Bounds on Li₂H₂⁶⁺ (R × 5R/4 rectangle, R = 1.25 bohr) carried over from other molecules

Two electrons move in the continuum around fixed nuclei: Li(1), H(1), H(2) and Li(2) go round a rectangle, whose side Li(1)–H(1) is R and whose side H(1)–H(2) is 5R/4, where R = 1.25. In atomic units Ĥ = h₁ + h₂ + 1/r₁₂, with h = −∇²/2 − 3/r_Li(1) − 1/r_H(1) − 1/r_H(2) − 3/r_Li(2). Energies omit the nuclear repulsion, 2·3/1.25 + 1/1.5625 + 9/1.5625 + 2·3/2.001 ≈ 14.199. The point group is C2v, with Li(1) at (0, −0.78, −0.31), H(1) at (0, −0.78, 0.94), H(2) at (0, 0.78, 0.94) and Li(2) at (0, 0.78, −0.31). How well do certified results for other charges and sizes bound the energy E of its lowest singlet and triplet, with no new integral?

Bounds are rounded outwards (lower ones down, upper ones up), with L/κ and its weighted sum rounded down and the cost of missing charge up. Percentages come from the printed numbers.

Let another molecule have the certified lower bound L, and fit on some of these centres when enlarged κ times. Scaling gives κT − ΣZ/r + 1/r₁₂ ≥ L/κ with its charges Z, where T is the kinetic energy. Averaging over equivalent placings shares those charges out. From a library of solved molecules of comparable charge and size, a linear program picks some, with weights w that use no more repulsion than Ĥ has (Σw ≤ 1), and leave a share t = 1 − Σwκ ≥ 0 of T. If charges totalling z are missing once w is rounded down, they and tT are bounded like a hydrogenic atom, which costs z²/t for singlets and 5z²/(8t) for triplets. Then E is at least Σ wL/κ less that cost. Each row names a molecule, its charges and the centres that it is put on, and κ is the first two centres' distance here over that in the molecule (rounded up if irrational). The linear program is run with molecules of up to two, three and then four centres, and a run is left out if it closes under a tenth of the remaining gap to the direct upper bound below.

singlets of diatomics | L | κ | Z at Li(1) | Z at H(1) | L/κ | w
Li₂⁴⁺ (3, 3) on Li(1), Li(2) | −11.539 | 1.5625/2 = 0.78125 | 3 | 0 | −14.770 | 0.666
C₂¹⁰⁺ (6, 6) on Li(1), H(2) | −44.857 | 2.000976/1.25 ≈ 1.60079 | 3 | 3 | −28.022 | 0.129
C₂¹⁰⁺ (6, 6) on Li(1), H(2) | −43.354 | 2.000976/1.5 ≈ 1.33399 | 3 | 3 | −32.500 | 0.204
weighted sum |  | 0.99894837 | 2.997 | 0.999 | −20.0817 | 0.999

With z = 2·0.003 + 2·0.001 and t = 0.00105163, E ≥ −20.0817 − 0.0609 = −20.1426.

singlets of up to four centres | L | κ | Z at Li(1) | Z at H(1) | L/κ | w
B₂⁸⁺ (5, 5) on Li(1), Li(2) | −32.327 | 1.5625/1.25 = 1.25 | 5 | 0 | −25.862 | 1/7
C₂¹⁰⁺ (6, 6) on Li(1), Li(2) | −44.857 | 1.5625/1.25 = 1.25 | 6 | 0 | −35.886 | 1/7
He₂H₂⁴⁺ (2, 1, 1, 2) on Li(1), H(1), H(2), Li(2) | −8.064 | 1.25/1.5 = 5/6 | 2 | 1 | −9.677 | 3/7
He₄⁶⁺ (2, 2, 2, 2) on Li(1), H(1), H(2), Li(2) | −12.510 | 1.25/1.25 = 1 | 2 | 2 | −12.510 | 2/7
weighted sum |  | 1 | 3 | 1 | −16.5428 | 1

No charge is missing, so E ≥ −16.5428. From above, the library's best singlet trial function for this shape, that of He₂H₂⁴⁺ (2, 1, 1, 2) on Li(1), H(1), H(2), Li(2), with κ = 5/6, has T ≤ 3.319, 1/r₁₂ ≤ 0.684 and Σ1/r ≥ 2.403 at Li(1)/Li(2) and 1.225 at H(1)/H(2), so E ≤ 3.319/(5/6)² + (0.684 − 6·2.403 − 2·1.225)/(5/6) ≤ −14.641.

triplets of diatomics | L | κ | Z at Li(1) | Z at H(1) | L/κ | w
Li₂⁴⁺ (3, 3) on Li(1), Li(2) | −11.508 | 1.5625/2 = 0.78125 | 3 | 0 | −14.731 | 0.272
Li₂⁴⁺ (3, 3) on Li(1), H(2) | −10.670 | 2.000976/3 ≈ 0.667 | 1.5 | 1.5 | −15.998 | 0.315
B₂⁸⁺ (5, 5) on Li(1), Li(2) | −32.235 | 1.5625/1.25 = 1.25 | 5 | 0 | −25.788 | 0.236
C₂¹⁰⁺ (6, 6) on Li(1), H(2) | −44.837 | 2.000976/1.25 ≈ 1.60079 | 3 | 3 | −28.010 | 0.175
weighted sum |  | 0.99774325 | 2.9935 | 0.9975 | −20.0340 | 0.998

With z = 2·0.0065 + 2·0.0025 and t = 0.00225675, E ≥ −20.0340 − 0.0898 = −20.1238.

triplets of up to four centres | L | κ | Z at Li(1) | Z at H(1) | L/κ | w
B₂⁸⁺ (5, 5) on Li(1), Li(2) | −32.235 | 1.5625/1.25 = 1.25 | 5 | 0 | −25.788 | 1/7
C₂¹⁰⁺ (6, 6) on Li(1), Li(2) | −44.837 | 1.5625/1.25 = 1.25 | 6 | 0 | −35.870 | 1/7
He₂H₂⁴⁺ (2, 1, 1, 2) on Li(1), H(1), H(2), Li(2) | −7.793 | 1.25/1.5 = 5/6 | 2 | 1 | −9.352 | 3/7
He₄⁶⁺ (2, 2, 2, 2) on Li(1), H(1), H(2), Li(2) | −11.920 | 1.25/1.25 = 1 | 2 | 2 | −11.920 | 2/7
weighted sum |  | 1 | 3 | 1 | −16.2220 | 1

No charge is missing, so E ≥ −16.2220. From above, the library's best triplet trial function for this shape, that of He₂H₂⁴⁺ (2, 1, 1, 2) on Li(1), H(1), H(2), Li(2), with κ = 5/6, has T ≤ 4.199, 1/r₁₂ ≤ 0.529 and Σ1/r ≥ 2.532 at Li(1)/Li(2) and 1.193 at H(1)/H(2), so E ≤ 4.199/(5/6)² + (0.529 − 6·2.532 − 2·1.193)/(5/6) ≤ −14.412.

Solving this system directly shows the losses. In brackets is each bound's distance from the direct upper bound, relative to the ionization energy (the ion's ground energy, from a separate trial function, less this level's upper bound: −8.028 + 15.058 = 7.030 for ¹A₁, −8.028 + 14.824 = 6.796 for ³B₂):

spin | direct enclosure | direct, without electron repulsion | carried lower bounds | carried upper bound
singlet | [−15.0587529, −15.0587071] | −16.070 (14%) | −20.1426 (72%), −16.5428 (21%) | −14.641 (5.9%)
triplet | [−14.82457454, −14.82456593] | −15.509 (10%) | −20.1238 (78%), −16.2220 (21%) | −14.412 (6.1%)